Ising model on the hexagonal lattice of chains, with J₁, J₂, J₃, J₅, J₆ and h

The infinite hexagonal lattice of chains consists of the integer points (x, y, z), with metric R² = 3x² + 3xy + 3y² + 2z². Each site has a spin σ = ±1, and H = Σ J σᵢσⱼ − Σ h σᵢ, counting each pair once, with couplings labelled by symmetry class.

class | R² | example | pairs per site
1 | 2 | (0,0,0) to (0,0,1) | 1
2 | 3 | (0,0,0) to (1,0,0) | 3
3 | 5 | (0,0,0) to (1,0,1) | 6
5 | 9 | (0,0,0) to (1,1,0) | 3
6 | 11 | (0,0,0) to (1,0,2), Δz = ±2 | 6

Bound the ground-state energy per site, E₀, for (J₁, J₂, J₃, J₅, J₆, h) = (10, 8, 4, −1, 1, 19), (−20, −3, −9, 9, 10, 8) and (8, 4, 2, 3, 2, 51).

With spatial averages M = ⟨σ⟩ and C = ⟨σᵢσⱼ⟩, the energy per site is E = J₁C₁ + 3J₂C₂ + 6J₃C₃ + 3J₅C₅ + 6J₆C₆ − hM. An inequality that holds in every state of a small cluster can be averaged over all the cluster's symmetry images. That makes it a linear constraint on these moments in any configuration, periodic or not. Below, a, b, c, … are the values on a cluster's sites, in order, and brackets give the classes of their pairs. Each step adds a constraint that the last optimum violates, and minimizes E again. The steps were picked from a wider search, with the final certificate known.

For (10, 8, 4, −1, 1, 19), E = −19M + 10C₁ + 24C₂ + 24C₃ − 3C₅ + 6C₆. Term by term, E ≥ −86 at the moments (M, C₁, C₂, C₃, C₅, C₆) = (1, −1, −1, −1, 1, −1).
On the pair a (0,0,0), b (1,0,0) [in class 2], L₁ = ⟨(1−a)(1−b)⟩ = 1 − 2M + C₂ ≥ 0. It was −2 at the last optimum; now linear programming gives E ≥ −67 at (0, −1, −1, −1, 1, −1).
On the triangle a (0,0,0), b (0,1,0), c (1,0,1) [ab in class 2; ac, bc in 3], ⟨(a+b+c)²⟩ = 3 + 2C₂ + 4C₃ ≥ 1, as the sum is odd, so L₂ = 1 + C₂ + 2C₃ ≥ 0. It was −2; now E ≥ −43 at (0, −1, −1, 0, 1, −1).
On (0,0,0), (0,1,0), (1,0,2) [ab in 2; ac, bc in 6], (a+b+c)² ≥ 1 gives L₃ = 1 + C₂ + 2C₆ ≥ 0. It was −2; now E ≥ −38 at (1, −1, 1, −1, 1, −1).
On (0,0,0), (0,1,1), (1,0,2) [ab, bc in 3; ac in 6], (a+b+c)² ≥ 1 gives L₄ = 1 + 2C₃ + C₆ ≥ 0. It was −2; now E ≥ −112/3 at (1/3, −1, −1/3, −1/3, 1, −1/3).
On (0,0,0), (1,0,0), (0,0,1) [ac in 1; ab in 2; bc in 3], (a+b+c)² ≥ 1 gives L₅ = 1 + C₁ + C₂ + C₃ ≥ 0. It was −2/3; now E ≥ −92/3 at (1/3, −1/3, −1/3, −1/3, 1, −1/3).
On the tetrahedron a (0,0,0), b (1,0,0), c (0,1,0), d (0,0,1) [ad in 1; ab, ac, bc in 2; bd, cd in 3], ⟨(a+b+c+d−1)²⟩ = 5 − 8M + 2C₁ + 6C₂ + 4C₃ ≥ 1, so L₆ = 2 − 4M + C₁ + 3C₂ + 2C₃ ≥ 0. It was −4/3; now E ≥ −73/3 at (0, −1/3, −1/3, −1/3, 1, −1/3).
On a (0,0,0), b (1,0,0), c (0,0,1), d (1,0,1), e (0,1,2) [ac, bd in 1; ab, cd in 2; ad, bc, ce, de in 3; ae, be in 6], ⟨(a+b+c+d+e)²⟩ = 5 + 4C₁ + 4C₂ + 8C₃ + 4C₆ ≥ 1, so L₇ = 1 + C₁ + C₂ + 2C₃ + C₆ ≥ 0. It was −2/3; now E ≥ −89/4 at (−1/4, 0, −1, 0, 1, 0).
On (0,0,0), (1,0,0), (0,1,0) [all pairs in class 2], (a+b+c)² ≥ 1 gives L₈ = 1 + 3C₂ ≥ 0. It was −2; now E ≥ −125/6 at (1/6, 1/3, −1/3, −1/3, 1, −1/3).
On a (0,0,0), b (1,0,0), c (0,1,0), d (0,0,1), e (1,0,1), f (0,1,1) [ad, be, cf in 1; ab, ac, bc, de, df, ef in 2; ae, af, bd, bf, cd, ce in 3], ⟨(a+b+c+d+e+f−1)²⟩ = 7 − 12M + 6C₁ + 12C₂ + 12C₃ ≥ 1, so L₉ = 1 − 2M + C₁ + 2C₂ + 2C₃ ≥ 0. It was −1/3; now E ≥ −53/3 at (0, 1/3, −1/3, −1/3, 1, −1/3).
The certificate is E + 53/3 = (11/6)L₂ + (8/3)L₃ + (1/6)L₄ + (1/2)L₇ + (19/2)L₉ + 3(1 − C₅), in which no term is negative. From above, a search of periodic cells suggests σ = −1 only where 2x − 2y + 3z ≡ 0, 1, 4 mod 6 (6-site cell). Per cell 2 of 6, 12 of 18, 24 of 36, 0 of 18 and 24 of 36 pairs are antiparallel, which matches the optimum, so E₀ = −53/3.
Relative to the ordering energy (a uniformly random configuration’s energy minus this one’s), 53/3, the gap went 387%, 279%, 143%, 115%, 111%, 74%, 38%, 26%, 18%, 0, and dropping one constraint reopens it to 13% (L₃), 1.9% (L₄), 1.9% (L₇) or 18% (L₉). Dropping just L₂ costs nothing. For general couplings the multipliers are (12J₂ + 6J₃ − 4J₁ − 12J₆ − 3h)/6 on L₂, (3J₂ + 6J₆ − J₁ − 3J₃)/3 on L₃, (12J₃ + 12J₆ + 3h − 2J₁ − 12J₂)/6 on L₄, (2J₁ − h)/2 on L₇, h/2 on L₉ and −3J₅ on (1 − C₅). Varying J₅ alone, the proof holds for J₅ ≤ 0.

For (−20, −3, −9, 9, 10, 8), E = −8M − 20C₁ − 9C₂ − 54C₃ + 27C₅ + 60C₆. With L₁ to L₉, E ≥ −178 at (1, 1, 1, 1, −1, −1).
On (0,0,0), (1,0,2) [in class 6], L₁₀ = ⟨(1−a)(1−b)⟩ = 1 − 2M + C₆ ≥ 0. It was −2; now E ≥ −170 at (0, 1, 1, 1, −1, −1).
On the sites of L₄, (a−b+c)² ≥ 1 gives L₁₁ = 1 − 2C₃ + C₆ ≥ 0. It was −2; now E ≥ −116 at (0, 1, 1, 0, −1, −1).
On (0,0,0), (1,1,0), (1,0,2) [ab in 5; ac, bc in 6], (a+b+c)² ≥ 1 gives L₁₂ = 1 + C₅ + 2C₆ ≥ 0. It was −2; now E ≥ −87 at (1/2, 1, 1, 1/2, −1, 0).
On (0,0,0), (0,0,1), (1,0,2) [ab in 1; bc in 3; ac in 6], (a−b+c)² ≥ 1 gives L₁₃ = 1 − C₁ − C₃ + C₆ ≥ 0. It was −1/2; now E ≥ −77 at (1/2, 1/2, 1, 1/2, −1, 0).
On (2,0,0), (0,1,0), (1,2,0) [all pairs in class 5], (a+b+c)² ≥ 1 gives L₁₄ = 1 + 3C₅ ≥ 0. It was −2; now E ≥ −196/3 at (1/3, 1/3, 1, 1/3, −1/3, −1/3).
On (0,0,0), (1,0,0), (1,1,0) [ab, bc in 2; ac in 5], (a−b+c)² ≥ 1 gives L₁₅ = 1 − 2C₂ + C₅ ≥ 0. It was −4/3; now E ≥ −178/3 at (1/3, 1/3, 1/3, 1/3, −1/3, −1/3).
On a (0,0,0), b (1,1,0), c (1,0,1), d (1,0,2), e (0,1,2) [cd in 1; de in 2; ac, bc, ce in 3; ab in 5; ad, ae, bd, be in 6], ⟨(a+b−c+d+e)²⟩ = 5 − 2C₁ + 2C₂ − 6C₃ + 2C₅ + 8C₆ ≥ 1, so L₁₆ = 2 − C₁ + C₂ − 3C₃ + C₅ + 4C₆ ≥ 0. It was −2/3; now E ≥ −53 at (1/2, 1/2, 1/3, 1/2, −1/3, 0).
On a (0,0,0), b (1,1,0), c (1,0,1), d (0,1,1), e (1,0,2) [ce in 1; cd in 2; ac, ad, bc, bd, de in 3; ab in 5; ae, be in 6], ⟨(a+b−c−d+e)²⟩ = 5 − 2C₁ + 2C₂ − 10C₃ + 2C₅ + 4C₆ ≥ 1, so L₁₇ = 2 − C₁ + C₂ − 5C₃ + C₅ + 2C₆ ≥ 0. It was −1; now E ≥ −50 at (2/5, 3/5, 1/3, 1/5, −1/3, −1/5).
On a (1,−1,0), b (−1,0,0), c (0,0,0), d (0,1,0), e (0,0,1), f (0,−1,2), g (0,0,2), k (1,0,2), l (−1,1,2), add these lines, whose means follow the arrows:
  2e − (a + b + d + f + k + l) → −4M
  −2(ce + eg) → −4C₁
  −(ac + bc + cd + fg + gk + gl) → −6C₂
  −(ae + be + de + ef + ek + el) → −6C₃
  ab + ad + bd + fk + fl + kl → 6C₅
  ag + bg + cf + ck + cl + dg → 6C₆
Over 2⁹ states the least sum is −8, so L₁₈ = 4 − 2M − 2C₁ − 3C₂ − 3C₃ + 3C₅ + 3C₆ ≥ 0. It was −6/5; now E ≥ −140/3 at (0, 1/3, 5/9, 1/3, 1/9, −1/3).
The certificate is E + 140/3 = (11/3)L₁₁ + L₁₃ + 4L₁₅ + (32/3)L₁₆ + (1/3)L₁₇ + 4L₁₈. Take σ = −1 only where y − z ≡ 0, 1, 2 mod 6 (6-site cell). Per cell 2 of 6, 4 of 18, 12 of 36, 8 of 18 and 24 of 36 pairs are antiparallel, which matches the optimum, so E₀ = −140/3.
Relative to the ordering energy, 140/3, the gap went 281%, 264%, 149%, 86%, 65%, 40%, 27%, 14%, 7.1%, 0, and dropping one constraint reopens it to 3.9% (L₁₁), 1.4% (L₁₃), 9.1% (L₁₅), 11% (L₁₆), 0.71% (L₁₇) or 7.1% (L₁₈). As C₅ = 1/9 − (10/9)L₁₁ − (2/3)L₁₃ + (1/3)L₁₅ + (2/9)L₁₆ + (4/9)L₁₇, any configuration within ε of E₀ has 1/9 − (2/3)ε ≤ C₅ ≤ 1/9 + (4/3)ε.

For (8, 4, 2, 3, 2, 51), E = −51M + 8C₁ + 12C₂ + 12C₃ + 9C₅ + 12C₆. With L₁ to L₁₈, E ≥ −33 at (2/3, −1, 1/3, 1/3, −1/3, 1/3).
On (0,0,0), (0,0,1) [in class 1], L₁₉ = ⟨(1−a)(1−b)⟩ = 1 − 2M + C₁ ≥ 0. It was −4/3; now E ≥ −91/3 at (2/3, 1/3, 1/3, −1/3, −1/3, 1/3).
On (0,0,0), (1,0,1) [in class 3], L₂₀ = ⟨(1−a)(1−b)⟩ = 1 − 2M + C₃ ≥ 0. It was −2/3; now E ≥ −57/2 at (1/2, 0, 0, 0, −1/3, 0).
On the tetrahedron a (1,−1,0), b (−1,0,0), c (0,1,0), d (0,0,2) [ab, ac, bc in 5; ad, bd, cd in 6], ⟨(a+b+c+d−1)²⟩ = 5 − 8M + 6C₅ + 6C₆ ≥ 1, so L₂₁ = 2 − 4M + 3C₅ + 3C₆ ≥ 0. It was −1; now E ≥ −51/2 at (1/2, 0, 0, 0, 0, 0).
On the sites of L₁₆, ⟨(a+b+c+d+e−2)²⟩ = 9 − 20M + 2C₁ + 2C₂ + 6C₃ + 2C₅ + 8C₆ ≥ 1, so L₂₂ = 4 − 10M + C₁ + C₂ + 3C₃ + C₅ + 4C₆ ≥ 0. It was −1; now E ≥ −49/2 at (1/2, 0, 0, 0, −1/3, 1/3).
On a (1,0,0), b (2,0,0), c (0,1,0), d (1,1,0), e (2,1,0), f (0,2,0), g (1,2,0), k (1,0,1), l (2,0,1), m (0,1,1), o (1,1,1), p (2,1,1), r (0,2,1), s (1,2,1), add:
  −4(a + b + c + e + f + g + k + l + m + p + r + s) − 8(d + o) → −64M
  2do + ak + bl + cm + ep + fr + gs → 8C₁
  2(ad + bd + cd + de + df + dg + ko + lo + mo + op + or + os) + ab + ac + be + cf + eg + fg + kl + km + lp + mr + ps + rs → 36C₂
  al + am + ao + bk + bo + bp + ck + co + cr + dk + dl + dm + dp + dr + ds + el + eo + es + fm + fo + fs + go + gp + gr → 24C₃
  ae + af + bc + bg + cg + ef + kp + kr + lm + ls + ms + pr → 12C₅
Over 2¹⁴ states the least sum is −24, so L₂₃ = 6 − 16M + 2C₁ + 9C₂ + 6C₃ + 3C₅ ≥ 0. It was −3; now E ≥ −1140/53 at (23/53, −7/53, −19/159, 19/53, 7/159, −7/53).
On the tetrahedron a (0,0,0), b (0,1,0), c (1,1,0), d (1,0,1) [ab, bc in 2; ad, bd, cd in 3; ac in 5], ⟨(a+b+c−d−1)²⟩ = 5 − 4M + 4C₂ − 6C₃ + 2C₅ ≥ 1, so L₂₄ = 2 − 2M + 2C₂ − 3C₃ + C₅ ≥ 0. It was −22/159; now E ≥ −43/2 at (1/2, 0, 0, 1/3, 0, 0).
The certificate is E + 43/2 = (39/44)L₁₀ + (173/44)L₁₉ + (5/4)L₂₁ + (81/44)L₂₂ + (49/44)L₂₃ + (3/44)L₂₄. Take σ = −1 only at (0,0,0), with periods (1,0,1), (1,0,−1), (−1,2,1) (4-site cell). Per cell 2 of 4, 6 of 12, 8 of 24, 6 of 12 and 12 of 24 pairs are antiparallel, which matches the optimum, so E₀ = −43/2.
Relative to the ordering energy, 43/2, the gap went 53%, 41%, 33%, 19%, 14%, 0.044%, 0, and dropping one constraint reopens it to 22% (L₁₉), 4.9% (L₂₁), 11% (L₂₂), 14% (L₂₃) or 0.044% (L₂₄). Dropping just L₁₀ costs nothing. The simpler choice of σ = −1 only where y + z ≡ 0 mod 2 (2-site cell) has moments (0, −1, −1/3, 1/3, −1/3, −1/3), so the certificate's nonzero terms are L₁₀ = 2/3, L₂₂ = 2 and L₂₃ = 2, and it lies (39/44)·(2/3) + (81/44)·2 + (49/44)·2 = 13/2 above the lower bound.

The searches whose results were kept took 2 s.